Weighted clusters for the spin-1/2 XY model on a four-coordinated tetragonal net, J = (1, 0.5), Δ = 0

Spins 1/2 sit on an infinite four-coordinated tetragonal net. Its 3D cell has four sites (A1 to A4), and A4(0,1,−1) is A4 shifted by (0,1,−1) cells. Each cell's eight bonds form two symmetry classes:
class 1, J₁ = 1: A1–A2, A1–A4(0,1,−1), A2–A3(0,1,1), A3–A4(0,0,1) (making chains)
class 2, J₂ = 0.5: A1–A2(−1,0,−1), A1–A4, A2–A3, A3–A4(1,0,0) (making chains)
H = Σ J (SˣᵢSˣⱼ + SʸᵢSʸⱼ + Δ SᶻᵢSᶻⱼ) counts each bond once, with Δ = 0 and ħ = 1. Bound the ground-state energy per site, e.

Bounds are rounded outwards (lower ones down, upper ones up). Unless stated otherwise, gaps and percentages come from the printed numbers.

Let t₁, t₂ be the means of ⟨SˣSˣ + SʸSʸ⟩ over each class and z₁, z₂ those of ⟨SᶻSᶻ⟩ over each class. Then e = t₁ + 0.5 t₂. One bond splits by its total Sᶻ, with levels −0.5, 0.5, 0 in class 1; −0.25, 0.25, 0 in class 2. Term by term, e ≥ −0.5 − 0.25 = −0.7500.

Any state bounds e from above. These repeat a unit along the given cell vectors, perhaps with commuting or disjoint gates on top, so that interval arithmetic can evaluate them on the infinite lattice.
optimized unit | repeated by | e ≤
four unentangled spins | (1,0,0) (0,1,0) (0,0,1) | −0.375 + 10⁻⁶
four spins with 8 commuting gates exp(−iθSᶻSᶻ), one a bond, in local axes | (1,0,0) (0,1,0) (0,0,1) | −0.4102
one 16-site cluster | (1,1,0) (1,0,−2) (1,−1,0) | −0.4048
one 16-site cluster joined by four 4-site gates | (1,0,0) (0,1,2) (0,1,−2) | −0.4081

For Anderson's cluster bound, spread one cell's total couplings, 4 for t₁, 2 for t₂, 0 for z₁ and 0 for z₂, over the matching terms in a cluster, to make an operator W. Averaged over its symmetry copies, ⟨W⟩ = 4e in the ground state, so e ≥ λ/4 for its lowest eigenvalue λ. The weights can be tuned, and other terms added with weights that cancel over equivalent places, since neither changes that average. These are six of 50 clusters tried with tuned weights, each the best trade-off of bound and simplicity in its size range, except V, picked as a weaker contrast:
I, A1 with its four neighbours: A1, A4, A2(−1,0,−1), A2, A4(0,1,−1)
II, a class-1 bond with its six neighbours: A1, A2, A3, A4, A1(1,0,1), A2(−1,0,−1), A3(0,1,1), A4(0,1,−1)
III, a class-1 bond with its six neighbours and two further sites: A1, A2, A3, A4, A1(1,0,1), A2(−1,0,−1), A3(0,1,1), A4(0,1,−1), A3(0,0,−1), A4(0,0,1)
IV, a class-1 bond with its six neighbours and four further sites: A1, A2, A3, A4, A1(1,0,1), A2(−1,0,−1), A3(0,1,1), A4(0,1,−1), A3(0,0,−1), A4(0,0,1), A3(−1,1,0), A4(1,1,0)
V, a decagon with two of its 20 neighbours: A1, A2, A1(1,0,1), A4(1,0,1), A3(0,0,1), A2(0,−1,0), A1(0,−1,0), A4(0,0,−1), A3(−1,0,−1), A2(−1,0,−1), A3, A4
VI, a class-1 bond with its six neighbours and six further sites: A1, A2, A3, A4, A1(1,0,1), A2(−1,0,−1), A3(0,1,1), A4(0,1,−1), A3(0,0,−1), A4(0,0,1), A3(−1,0,0), A4(1,0,0), A3(−1,1,0), A4(1,1,0)

The table has certified lower bounds on e, with the number of free weights in brackets. The gap is from a row's best bound to the best trial state's energy, relative to that energy's magnitude, 0.4102.
cluster | sites | bonds by class | equal weights | tuned weights | added pair terms | added four-site terms | gap | seconds
I | 5 | 2+2 | −0.4678 | none free | none free | none free | 14% | <0.1
II | 8 | 3+4 | −0.4606 | −0.4486 (4) | −0.4474 (8) | −0.4473 (30) | 9.0% | 0.5
III | 10 | 5+4 | −0.4923 | −0.4446 (6) | −0.4405 (12) | not run | 7.4% | 0.8
IV | 12 | 7+4 | −0.4964 | −0.4421 (8) | −0.4361 (24) | not run | 6.3% | 3
V | 12 | 4+8 | −0.5000 | −0.4801 (10) | −0.4693 (20) | not run | 14% | 2
VI | 14 | 7+6 | −0.4956 | −0.4409 (10) | −0.4321 (38) | not run | 5.3% | 22
On VI, tuned weights close 64% of the gap from −0.4956 and added pair terms 10%. The 10 sites of III beat the 12 of V by 0.0288.

Number the sites of IV from 1 to 12. Each row's terms share its weight evenly.
for | terms | equal weight | mean in a ground state of that W | tuned weight
t₁ | 1–2 | 4/7 | −0.206 | 3.2
t₁ | 1–8, 2–7 | 8/7 | −0.389 | 0.6
t₁ | 3–10, 4–9 | 8/7 | −0.455 | 0.1
t₁ | 5–12, 6–11 | 8/7 | −0.455 | 0.1
t₂ | 1–4, 2–3 | 1 | −0.192 | 1
t₂ | 1–6, 2–5 | 1 | −0.192 | 1
z₁ | 1–2 | 0 | −0.033 | −1.8
z₁ | 1–8, 2–7 | 0 | −0.142 | 1.6
z₁ | 3–10, 4–9 | 0 | −0.206 | 0.1
z₁ | 5–12, 6–11 | 0 | −0.206 | 0.1
z₂ | 1–4, 2–3 | 0 | −0.032 | 0
z₂ | 1–6, 2–5 | 0 | −0.032 | 0
Equal weights let t₁ be −0.455 on 3–10 but −0.206 on the equivalent 1–2. Tuning gives these two terms the weights 0.050 and 3.2, and both means become −0.316 in a mixture of the tuned W's lowest states. For total Sᶻ = 0, 1, 2, 3, 4, W's lowest levels are −1.7683, −1.7615, −1.7373, −1.6750, −1.5431, and no other sector goes below the least of them. With these rounded weights, interval Cholesky factorization proves W ≥ −1.7683, so e ≥ −0.4421.

That optimum still tells apart operators that the lattice makes equivalent. Added terms equalize the sets (a), (b) and (c) in turn, each the best of up to four tried, using five of the 16 further free weights.
set | added terms | mean just before its turn | weight
(a) | SˣSˣ + SʸSʸ on 1–3, 2–4 | 0.234 | 0.255
(a) | SˣSˣ + SʸSʸ on 1–9, 2–10 | 0.204 | −0.397
(a) | SˣSˣ + SʸSʸ on 1–11, 2–12 | 0.204 | −0.265
(a) | SˣSˣ + SʸSʸ on 5–7, 6–8 | 0.255 | 0.407
(b) | SˣSˣ + SʸSʸ on 1–12, 2–11 | −0.220 | 0.153
(b) | SˣSˣ + SʸSʸ on 7–10, 8–9 | −0.258 | −0.153
(c) | SˣSˣ + SʸSʸ on 1–10, 2–9 | −0.221 | 0.091
(c) | SˣSˣ + SʸSʸ on 7–12, 8–11 | −0.245 | −0.091
The twelve earlier weights are now 3.008, 1.249, −0.113, −0.144, 0.663, 1.337, −1.434, 0.915, 0.206, 0.313, 0.433, −0.433. With this rounding, W ≥ −1.7495, so e ≥ −0.4374, a gain of 0.0047. With unrounded weights, the three steps bring 79%, 15% and 6% of the gain. The table's −0.4361 comes from a separate certificate, with all 24 free weights tuned to seven decimals.

The best lower bound is the table's entry for VI with added pair terms, whose certificate isn't printed. So −0.4321 ≤ e ≤ −0.4102, which is 0.0352 to 0.0571 below the unentangled state's −0.375. Quantum Monte Carlo on 1152 sites at temperature 1/40 gives an uncertified −0.4144 ± 0.0001, 81% of the way from the lower bound to the upper.
uncertified mean | optimum of cluster VI | best trial state | difference × coefficient in e
t₁ | −0.3085 | −0.2885 | 0.0200
t₂ | −0.2471 | −0.2437 | 0.0017
z₁ | −0.0703 | −0.0558 | 0.0000
z₂ | −0.0276 | −0.0216 | 0.0000
The last column adds up to 0.0217, which differs from cluster VI's gap of 0.0219 owing to rounding.

Retuning cluster IV, without added terms, at other values of Δ gives these bounds, beside its uncertified means:
Δ | e ≥ | t₁ | t₂ | z₁ | z₂
−0.6 | −0.3948 | −0.30 | −0.27 | −0.05 | −0.03
−0.4 | −0.4085 | −0.31 | −0.26 | −0.06 | −0.03
−0.2 | −0.4243 | −0.31 | −0.26 | −0.07 | −0.03
0.2 | −0.4619 | −0.32 | −0.24 | −0.09 | −0.04
0.4 | −0.4842 | −0.32 | −0.23 | −0.10 | −0.04
0.8 | −0.5397 | −0.31 | −0.20 | −0.13 | −0.07
Used as a trial state at another Δ, the original ground state has energy e + (z₁ + 0.5 z₂)(Δ), which can't be below that row's bound. Since e ≤ −0.4102, Δ = 0.8 gives z₁ + 0.5 z₂ ≥ (−0.5397 + 0.4102)/0.8 ≥ −0.162 and Δ = −0.6 gives z₁ + 0.5 z₂ ≤ (−0.3948 + 0.4102)/(−0.6) ≤ −0.025.